The Hartree–Fock weight in the benzenium ion, from energy moments

The benzenium ion, C₆H₇⁺, has the SMILES C1=C[CH+]C=CC1, whose order numbers its heavy atoms. Its heavy atoms are held planar, with these (x, y, z) in Å and their images under x → −x and y → −y: C1 (0, −1.26, −0.54), C2 (0, −1.24, 0.84), C3 (0, 0, 1.51), C6 (0, 0, −1.31), H on C6 (0.85, 0, −2.02). The other hydrogens lie on the outer bisectors, with C–H = 1.09 Å. π means odd in x. Ĥ is the Coulomb Hamiltonian of 6 π electrons (36 more are frozen) in 7 orbitals: π₁² π₂² π₃² of Hartree–Fock (RHF) in cc-pVDZ, and the 4 virtual π combinations closest to the STO-3G space. Its rounded integrals define a finite-basis problem, not the continuum one. Energies are in mEh, with totals counted from E(RHF) = −231.029 Eh. The Fock levels are π₁ −796 (47% on C6), π₂ −636 (29% on C3), π₃ −552 (27% each on C2 and C4), π₄ −116 (37% on C3), π₅ 47 (27% each on C1 and C5), π₆ 184 (31% on C3) and π₇ 432. Percentages are uncertified weights of orbitals on atoms and, below, of vectors in excitations i → a of the RHF determinant (only the largest are listed).

ψ is the lowest of 260 ¹A₁ states (in C₂v), with energy E₀. Bound w = |⟨Φ|ψ⟩|², for the RHF determinant Φ, from its Lanczos coefficients a_k (diagonal) and b_k, which encode its energy moments, and a sharp floor under the second level. Bounds are rounded outwards. Widths are taken from the printed bounds; other table entries, intermediate steps and diagnostics use unrounded values.

As exceptions, (V/D)², the share of the variance and the share of the slack come from the printed numbers.

The second ¹A₁ level (57% π₂ → π₄), rounded down, is β = 204. A verified Cholesky factorization of Ĥ − β plus a rank-one term proves that only ψ lies below it (this step needs the whole matrix, and is not timed below). So w is Φ's whole weight below 204. These are the heaviest excitations in ψ, each with the norm V and mean energy D of its part of ĤΦ, and the first-order weight (V/D)² (all uncertified):
excitation | coupling V | energy D | (V/D)² | weight in ψ
π₃² → π₅² | 79 | 710 | 0.012 | 0.010
π₃² → π₄² | 55 | 483 | 0.013 | 0.0087
π₂ π₃ → π₅ π₆ | 75 | 1018 | 0.0054 | 0.0083
π₂ π₃ → π₄ π₅ | 70 | 773 | 0.0082 | 0.0079
π₂² → π₄² | 63 | 639 | 0.0097 | 0.0062

Their V² make up 45% of the variance, b₁² = 228.61². With a₁ = 0, Cantelli's inequality gives w ≥ 204²/(204² + 228.61²) ≈ 0.443. Next, a₂ = 1029.69, so the Ritz values are 514.845 ∓ √(514.845² + 228.61²) = −48.47 and 1078.16. As E₀ is below the first, averaging (Ĥ − 1078.16)² in Φ gives w ≤ (228.61² + 1078.16²)/1126.63² ≈ 0.957 (Gauss). For the other side, the pivots of the Lanczos matrix minus β start from d₁ = −204, with d₂ = 1029.69 − 204 + 228.61²/204 = 1081.9. Closing the chain with a* = β + b₂²/d₂ = 204 + 476.89²/1081.9 = 414.2 makes β an eigenvalue, with the levels −80.4, 204 and 1320.3 (Gauss–Radau) and the lowest eigenvector (1, −0.3516, 0.3390). No spectrum with these moments has less weight below β (Chebyshev–Markov–Stieltjes), so w ≥ 1/(1 + 0.3516² + 0.3390²) ≈ 0.807.

Repeating this for 9 steps (0.8 ms to find a_k and b_k), the lowest levels also enclose E₀ (Lehmann, Ritz). The last column uses the uncertified w = 0.93259:
k | a_k | b_k | d_k | a* | E₀ ≥ | E₀ ≤ | w ≥ | w ≤ | width/(1 − w)
1 | 0 | 229 | −204 | −52 | −256.2 | 0 | 0.443 | 1 | 8.3
2 | 1030 | 477 | 1082 | 414 | −80.4 | −48.4 | 0.807 | 0.957 | 2.2
3 | 1553 | 619 | 1139 | 540 | −61.0 | −55.3 | 0.904 | 0.940 | 0.53
4 | 1979 | 862 | 1439 | 720 | −57.7 | −56.4 | 0.9264 | 0.9360 | 0.14
5 | 1807 | 1003 | 1087 | 1129 | −57.17 | −56.73 | 0.9303 | 0.9344 | 0.061
6 | 2111 | 791 | 982 | 840 | −57.01 | −56.87 | 0.9318 | 0.9334 | 0.024
7 | 1625 | 799 | 785 | 1017 | −56.970 | −56.925 | 0.93230 | 0.93287 | 0.0085
8 | 2064 | 792 | 1047 | 804 | −56.954 | −56.940 | 0.93250 | 0.93270 | 0.0030
9 | 1770 | 871 | 966 | 989 | −56.9493 | −56.9450 | 0.932570 | 0.932642 | 0.0011

At k = 3, 79% of the slack is in the lower bound, whose spectrum puts 0.051 at 204. The true second level has 0.0011, and the heaviest excited levels have 0.0086 at 671 (13% π₂ π₃ → π₄ π₅), 0.0078 at 685 (11% π₂² → π₅²) and 0.014 at 712 (23% π₃² → π₅²), uncertified. Lowering β to 74 or −5 would leave w ≥ 0.832 or 0.534. Knowing E₀ = −56.95 would give Eckart's w ≥ 204/260.95 ≈ 0.781, and Gordon's w ≤ 1/(1 + (56.95/228.61)²) ≈ 0.942, and then [0.912, 0.935] at k = 2, [0.9294, 0.9335] at k = 3 and [0.9318, 0.9330] at k = 4.